A one-dimensional mixture of three Bose gases with contact repulsion

Spinless particles fill an infinite line, with ħ = 1, total density 1 and pair potentials λc δ(x − x′). We bound the ground-state energy per particle, E, at λ = 0.05, 0.1, 1 and 2.

Species | Density | Mass | c with A | c with B | c with C
A (boson) | 0.2 | 1 | 5 | 5 | 1
B (boson) | 0.5 | 1 | 5 | 8 | 3
C (boson) | 0.3 | 1 | 1 | 3 | 3

Bounds on E and e(γ) are rounded outwards (lower ones down, upper ones up). Gaps come from the printed numbers.

A Lieb–Liniger gas of density n, inverse mass μ and coupling g has the energy density μn³e(γ)/2, with γ = g/(μn). Here e rises from γ at weak coupling to π²/3, and is enclosed from its integral equation, at the unrounded γ. The lowest state of any symmetry is bosonic, so this is a lower bound for any set of species that share μ and g. Split H into such pieces, where the μ's of those that hold a species add to at most its 1/mass, and the g's of those that hold a pair to at most its λc. The pieces' energies add to a lower bound.

λ | Piece | n | μ | g | γ | e(γ) ≥ | Energy
0.05 | ABC | 1 | 0.18 | 0.05 | 0.278 | 0.2206 | 0.01985
0.05 | AB | 0.7 | 0.47 | 0.2 | 0.608 | 0.4303 | 0.03468
0.05 | BC | 0.8 | 0.28 | 0.1 | 0.446 | 0.3326 | 0.02384
0.05 | B | 0.5 | 0.07 | 0.05 | 1.43 | 0.8327 | 0.00364
So E ≥ 0.0820.
0.1 | ABC | 1 | 0.18 | 0.1 | 0.556 | 0.3995 | 0.03596
0.1 | AB | 0.7 | 0.47 | 0.4 | 1.22 | 0.7404 | 0.05968
0.1 | BC | 0.8 | 0.28 | 0.2 | 0.893 | 0.5855 | 0.04197
0.1 | B | 0.5 | 0.07 | 0.1 | 2.86 | 1.313 | 0.00574
So E ≥ 0.1433.
1 | ABC | 1 | 0.29 | 1 | 3.45 | 1.463 | 0.2121
1 | AB | 0.7 | 0.38 | 3.94 | 14.8 | 2.564 | 0.1671
1 | BC | 0.8 | 0.33 | 1.98 | 7.50 | 2.096 | 0.1771
1 | A | 0.2 | 0.33 | 0.06 | 0.909 | 0.5938 | 0.0008
1 | C | 0.3 | 0.38 | 0.02 | 0.175 | 0.1462 | 0.0008
So E ≥ 0.557. Unused coupling: AB 0.06, BB 1.08, BC 0.02.
2 | ABC | 1 | 0.4 | 2 | 5.00 | 1.768 | 0.3536
2 | AB | 0.7 | 0.22 | 7.2 | 46.8 | 3.026 | 0.1142
2 | BC | 0.8 | 0.374 | 3.87 | 12.9 | 2.482 | 0.2376
2 | A | 0.2 | 0.38 | 0.8 | 10.5 | 2.346 | 0.0036
2 | B | 0.5 | 0.006 | 2.93 | 977 | 3.276 | 0.0012
2 | C | 0.3 | 0.226 | 0.13 | 1.92 | 1.021 | 0.0031
So E ≥ 0.713. Unused coupling: AB 0.8, BC 0.13.

From above, a group of species shares one Lieb–Liniger wavefunction, with μ averaged over its particles and g over its pairs. Groups that overlap are independent, and add the mean field λc n n′ for each two of their species. Separate domains divide the line; n is then the density inside one, and its energy is weighted by its share.

λ | Group | Domain (share) | n | μ | g | γ | e(γ) ≤ | Energy
0.05 | AB | 1 (1) | 0.7 | 1 | 16/49 | 0.466 | 0.3453 | 0.05922
0.05 | C | 1 (1) | 0.3 | 1 | 0.15 | 0.500 | 0.3660 | 0.00494
Mean field adds 0.02550, so E ≤ 0.0897.
0.1 | A | 1 (0.36) | 5/9 | 1 | 0.5 | 0.900 | 0.5893 | 0.01819
0.1 | C | 1 (0.36) | 5/6 | 1 | 0.3 | 0.360 | 0.2767 | 0.02882
0.1 | B | 2 (0.64) | 25/32 | 1 | 0.8 | 1.02 | 0.6509 | 0.09932
Mean field adds 0.01667, so E ≤ 0.1630.
1 | A | 1 (0.4) | 0.5 | 1 | 5 | 10.0 | 2.311 | 0.0578
1 | C | 1 (0.4) | 0.75 | 1 | 3 | 4.00 | 1.585 | 0.1337
1 | B | 2 (0.6) | 5/6 | 1 | 8 | 9.60 | 2.282 | 0.3962
Mean field adds 0.1500, so E ≤ 0.738.
2 | A | 1 (0.42) | 10/21 | 1 | 10 | 21.0 | 2.748 | 0.0623
2 | C | 1 (0.42) | 5/7 | 1 | 6 | 8.40 | 2.184 | 0.1671
2 | B | 2 (0.58) | 25/29 | 1 | 16 | 18.6 | 2.688 | 0.4994
Mean field adds 0.2857, so E ≤ 1.015.

Method | λ = 0.05 | λ = 0.1 | λ = 1 | λ = 2
E ≥, pieces of one species (0.02 s per λ) | 0.0415 | 0.0698 | 0.205 | 0.231
E ≥, pieces of up to two species (0.05 s) | 0.0790 | 0.1373 | 0.495 | 0.608
E ≥, pieces of up to three species (0.07 s) | 0.0820 | 0.1433 | 0.557 | 0.713
E ≤, all independent | 0.0921 | 0.1709 | 1.216 | 2.252
E ≤, one group | 0.0914 | 0.1672 | 0.840 | 1.117
E ≤, all apart | 0.1105 | 0.1986 | 0.897 | 1.158
E ≤, best grouping | 0.0897 | 0.1630 | 0.738 | 1.015
best gap/upper bound | 8.6% | 12% | 25% | 30%